41 particles with the Coulomb repulsion 1/r in a periodic 2D cell

41 identical classical particles lie in a periodic cell of area 41, which is a 1 : √2 rectangle. They and their images interact by v(r) = 1/r, in a uniform neutralizing background. Enclose e₀, the least value of the energy per particle e.

Bounds, including those on the frustration, are rounded outwards (lower ones down, upper ones up) after allowing for numerical error, which can move even a round value. Gaps come from the printed bounds.

The edges are 5.384, 7.615, and the wave exp(2πik·x) with indices (n₁ n₂) has k² = q/57.983, where q = 2n₁² + n₂². Take Ewald's split v = s + w with s = erfc(√π r)/r, and let a hat denote the Fourier transform. Then e = b + ½ Σ s(r) + ½ Σ m ŵ(k). The first sum is over a particle's partners and images, averaged over particles, and the second over k ≠ 0, with m = |Σ exp(2πik·x)|²/1681. The constant is b = [−ŝ(0) − w(0)]/2 = −2. Both sums are nonnegative, so e₀ ≥ −2.0001.

A Bravais lattice fits if its reciprocal basis has integer indices with determinant ±41. The best found are:
basis | q | first three r (partners) | ½ Σ s | ½ Σ m ŵ | e, at most
(4 −5) (5 4) | 57, 66 | 0.991 (2), 1.067 (2), 1.196 (2) | 0.02236 | 0.02236 | −1.95528
(5 −2) (3 7) | 54, 67 | 0.965 (2), 1.075 (2), 1.239 (2) | 0.02425 | 0.02425 | −1.95150
(2 −7) (5 3) | 57, 59 | 0.991 (2), 1.009 (2), 1.402 (2) | 0.0250 | 0.0250 | −1.9500
(1 7) (6 1) | 51, 73 | 0.938 (2), 1.122 (2), 1.218 (2) | 0.02623 | 0.02623 | −1.9475
The best of 304 numerical descents is lower by 0.00194. A particle's nearest partners average 0.049 at 0.92, 0.2 at 0.95, 0.39 at 0.99–1.00, 4.29 at 1.03–1.11, 0.39 at 1.13 and 0.2 at 1.15, and its verified energy gives e₀ ≤ −1.95722.

Following Delsarte and Yudin, move a function g(x) = Σ g_k cos(2πk·x)/41 from the first sum to the second. Both stay nonnegative if g lies below s summed over images and g_k ≥ −ŵ(k), and the bound rises by [g₀ − g(0)]/2. Linear programs find g, and Taylor bounds on boxes prove the inequality. Gaps are relative to the 0.0428 between b and the upper bound. Unused waves have g_k = 0, so their ½ Σ m ŵ is dropped, which is listed for the best trial on the same scale. The relaxed (dual) optimum can give an unused wave an impossible m ≤ −0.002, and the first with k² < 5.5 is named.
q up to | waves | lower bound | gap | dropped | violated | seconds
19 | 46 | −1.9961 | 91% | 50% | m(3 2) = −0.51 | 0.2
38 | 88 | −1.9844 | 64% | 49% | m(4 3) = −0.48 | 0.3
64 | 138 | −1.9807 | 55% | 31% | m(3 8) = −0.11 | 0.3
129 | 286 | −1.96069 | 8.1% | under 0.1% | m(5 9) = −0.094 | 0.6
194 | 428 | −1.96023 | 7.0% | under 0.1% | m(1 14) = −0.0064 | 1.8
292 | 650 | −1.96022 | 7.0% | under 0.1% | m(7 14) = −0.0036 | 2.3
So −1.96022 ≤ e₀ ≤ −1.95722.

Some waves of the best certificate, with m averaged over those related by symmetry (uncertified; 0 means zero within the solvers' tolerance):
indices | number | q | k | ŵ | ŵ + g_k | m, relaxed | m, trial
(0 1) | 2 | 1 | 0.131 | 5.65 | 5.69 | 0 | 2×10⁻¹⁰
(1 0) | 2 | 2 | 0.186 | 3.45 | 3.49 | 0 | 2×10⁻⁶
(1 1) | 4 | 3 | 0.227 | 2.50 | 2.53 | 0 | 3×10⁻⁶
(3 2) | 4 | 22 | 0.616 | 0.199 | 0.181 | 0 | 0.00058
(1 7) | 4 | 51 | 0.938 | 0.0200 | 0.00613 | 0 | 0.0001
(5 1) | 4 | 51 | 0.938 | 0.0200 | 0.0035 | 0 | 0.0018
(3 6) | 4 | 54 | 0.965 | 0.0161 | 0.0028 | 0 | 0.024
(5 2) | 4 | 54 | 0.965 | 0.0161 | 0.0019 | 0 | 0.00050
(2 7) | 4 | 57 | 0.991 | 0.0131 | 0.0016 | 0 | 0.019
(4 5) | 4 | 57 | 0.991 | 0.0131 | 0.0016 | 0 | 0.019
(5 3) | 4 | 59 | 1.009 | 0.0114 | 0.00050 | 0 | 0.00045
(0 8) | 2 | 64 | 1.051 | 0.00804 | 0 | 0.50 | 0.67
(1 8) | 4 | 66 | 1.067 | 0.00702 | 0 | 0.0093 | 0.020
(5 4) | 4 | 66 | 1.067 | 0.00702 | 0 | 0.51 | 0.81
(3 7) | 4 | 67 | 1.075 | 0.00656 | 0 | 0.46 | 0.016
(4 6) | 4 | 68 | 1.083 | 0.00613 | 0 | 0.013 | 0.020
(2 8) | 4 | 72 | 1.114 | 0.00468 | 0 | 0.011 | 0.0057
(6 0) | 2 | 72 | 1.114 | 0.00468 | 0 | 0.46 | 0.012
(6 1) | 4 | 73 | 1.122 | 0.00438 | 0 | 0.011 | 0.0089
(5 5) | 4 | 75 | 1.137 | 0.00383 | 0 | 0.0021 | 0.023
(6 2) | 4 | 76 | 1.145 | 0.00359 | 0 | 0.00037 | 0.0033
Over all waves, and from unrounded values, the trial's ½ Σ (ŵ + g_k) m is 54% of the gap, with 7% from (3 2), and its pairs' s − g is the rest.

The infinite triangular crystal has e = −1.960516. This cell provably frustrates it, by between 0.00029 and 0.0033 per particle.